What does it cost to align the spins of Sn²⁴⁺?

Sn²⁴⁺ (iron-like tin) has 26 electrons and a fixed nucleus, with H = Σᵢ(−½∇ᵢ² − 50/rᵢ) + W (continuum, nonrelativistic, atomic units), where W sums 1/rᵢⱼ over 325 pairs. Bound the lowest energy E(S) at total spin S = 0, 2, 4, 6, 8, 10, 12 and 13, and compare it with the ground state's, E₀.

Bounds, including those on the percentage cost of full polarization, are rounded outwards (lower ones down, upper ones up). Gaps and percentages come from the printed numbers.

The Hartree–Fock determinant [Ar] 3d⁸ ³F gives E₀ ≤ −5725. A multiplet of spin S or more has a component with 13 + S electrons up and 13 − S down, which fill levels separately. Without W, shell n holds n² of each at −1250/n²:

S | up, by shell | down, by shell | Σ 1/(2n²) | E(S) ≥
0 | 1 + 4 + 8 | 1 + 4 + 8 | 26/9 | −7223
2 | 1 + 4 + 9 + 1 | 1 + 4 + 6 | 275/96 | −7162
4 | 1 + 4 + 9 + 3 | 1 + 4 + 4 | 811/288 | −7040
6 | 1 + 4 + 9 + 5 | 1 + 4 + 2 | 797/288 | −6919
8 | 1 + 4 + 9 + 7 | 1 + 4 | 87/32 | −6797
10 | 1 + 4 + 9 + 9 | 1 + 2 | 81/32 | −6329
12 | 1 + 4 + 9 + 11 | 1 | 75/32 | −5860
13 | 1 + 4 + 9 + 12 | 0 | 15/8 | −4688

This already excludes S = 13 for the ground state. Smearing the 26 electrons to Gaussians of width s lowers their repulsion, and their difference from a screening charge (charges q shaped like exp(−r²/a²)) has a positive Coulomb energy. Dropping that square gives Onsager's inequality W ≥ Σᵢu(rᵢ) − D, with u(r) = maxₛ[Σq erf(r/√(a² + s²))/r − 1/(√(2π)s)] and D = ΣΣqq′/√(π(a² + a′²)). That leaves independent electrons, whose lowest levels we add up. In −½∇² − 50/r + u with no condition on the spin, (q, a) = (2, 0.032), (7, 0.097), (16.8, 0.28) gives D ≤ 1390.53 and, per electron, the lower bounds 1s² −1076.04, 2s² −188.46, 2p⁶ −179.61, 3s² −59.76, 3p⁶ −56.03, 3d⁸ −49.12, so E₀ ≥ −4455.32 − 1390.53 ≥ −5846.

Refitting the screening for each S, and taking a determinant of that spin, brackets each excitation energy:

S | determinant | E(S) ≤ | E(S) ≥ | E(S) − E₀
0 | [Ar] 3d⁸ | −5725 | −5846 | 0 to 121
2 | [Ar] 3d⁷ 4s | −5706 | −5825 | 0 to 140
4 | [Ar] 3d⁵ 4s 4p² | −5662 | −5777 | 0 to 184
6 | [Ne] 3s² 3p⁴ 3d⁵ 4s 4p³ 4d | −5601 | −5711 | 14 to 245
8 | [Ne] 3s 3p³ 3d⁵ 4s 4p³ 4d³ | −5533 | −5637 | 88 to 313
10 | 1s² 2s² 2p⁴ 3s 3p³ 3d⁵ 4s 4p³ 4d⁵ | −5211 | −5301 | 424 to 635
12 | 1s² 2s 2p³ 3s 3p³ 3d⁵ 4s 4p³ 4d⁵ 4f² | −4862 | −4936 | 789 to 984
13 | 1s 2s 2p³ 3s 3p³ 3d⁵ 4s 4p³ 4d⁵ 4f³ | −3779 | −3835 | 1890 to 2067

Here are the certificates for four of these rows. For S = 4, (q, a) = (1.8, 0.03), (6.1, 0.087), (12.3, 0.24), (5.7, 0.52) and D ≤ 1294.46 (the unrounded sum of self-energies near 43.1, 171, 251, 24.9 and cross terms near 135, 103, 22.2, 332, 74.4, 138). For S = 6, (q, a) = (1.7, 0.03), (6.2, 0.088), (10.7, 0.23), (7.3, 0.55) and D ≤ 1235.28 (the unrounded sum of self-energies near 38.4, 174, 199, 38.7 and cross terms near 128, 88.5, 25.4, 304, 91.7, 148). For S = 10, (q, a) = (1.7, 0.03), (4.3, 0.086), (8.5, 0.2), (11.5, 0.54) and D ≤ 1061.03 (the unrounded sum of self-energies near 38.4, 85.8, 144, 97.7 and cross terms near 90.6, 80.6, 40.8, 189, 102, 192). For S = 13, (q, a) = (0.41, 0.029), (2.7, 0.071), (8.1, 0.19), (14.7, 0.5) and D ≤ 864.35 (the unrounded sum of self-energies near 2.31, 41.0, 138, 172 and cross terms near 16.3, 19.5, 13.6, 122, 88.7, 251). Lower bounds on the filled levels:

subshell | S = 4 | S = 6 | S = 10 | S = 13
1s | 1↑ 1↓ −1080.35 | 1↑ 1↓ −1085.03 | 1↑ 1↓ −1102.08 | 1↑ −1136.33
2s | 1↑ 1↓ −193.32 | 1↑ 1↓ −196.25 | 1↑ 1↓ −206.76 | 1↑ −221.17
2p | 3↑ 3↓ −184.53 | 3↑ 3↓ −187.65 | 3↑ 1↓ −199.42 | 3↑ −216.47
3s | 1↑ 1↓ −62.69 | 1↑ 1↓ −64.45 | 1↑ −68.81 | 1↑ −73.30
3p | 3↑ 3↓ −59.08 | 3↑ 1↓ −60.92 | 3↑ −65.64 | 3↑ −70.77
3d | 5↑ −52.60 | 5↑ −54.59 | 5↑ −59.98 | 5↑ −65.75
4s | 1↑ −29.29 | 1↑ −29.94 | 1↑ −31.31 | 1↑ −32.64
4p | 2↑ −27.79 | 3↑ −28.46 | 3↑ −29.91 | 3↑ −31.39
4d | empty | 1↑ −25.91 | 5↑ −27.47 | 5↑ −28.99
4f | empty | empty | empty | 3↑ −25.79

So E(4) ≥ −4482.25 − 1294.46 ≥ −5777, E(6) ≥ −4475.22 − 1235.28 ≥ −5711, E(10) ≥ −4239.38 − 1061.03 ≥ −5301 and E(13) ≥ −2970.40 − 864.35 ≥ −3835. As −5711 > −5725, every ground state of Sn²⁴⁺ has S ≤ 5. S = 4 is not excluded: its determinant is 63 above the best one, but its gap is 115. Between neighbouring rows the bounds prove E(8) < E(10), E(10) < E(12) and E(12) < E(13).

Each gap, split by evaluating the steps in the determinant, against its exchange energy X (uncertified):

S | gap | smearing loss | dropped square | the rest | X | gap/X
0 | 121 | 54 | 66 | 1 | 132 | 0.92
2 | 119 | 53 | 65 | 1 | 130 | 0.92
4 | 115 | 50 | 63 | 2 | 127 | 0.91
6 | 110 | 48 | 60 | 2 | 126 | 0.87
8 | 104 | 45 | 57 | 2 | 126 | 0.83
10 | 90 | 39 | 50 | 1 | 118 | 0.76
12 | 74 | 32 | 41 | 1 | 114 | 0.65
13 | 56 | 21 | 34 | 1 | 103 | 0.54

From S = 0 to 13 the antiparallel pairs, which no Fermi hole keeps apart, go from 169 to 0, and the smearing loss from 41% to 20% of X. Full polarization costs between 33.0% and 35.4% of the total binding energy.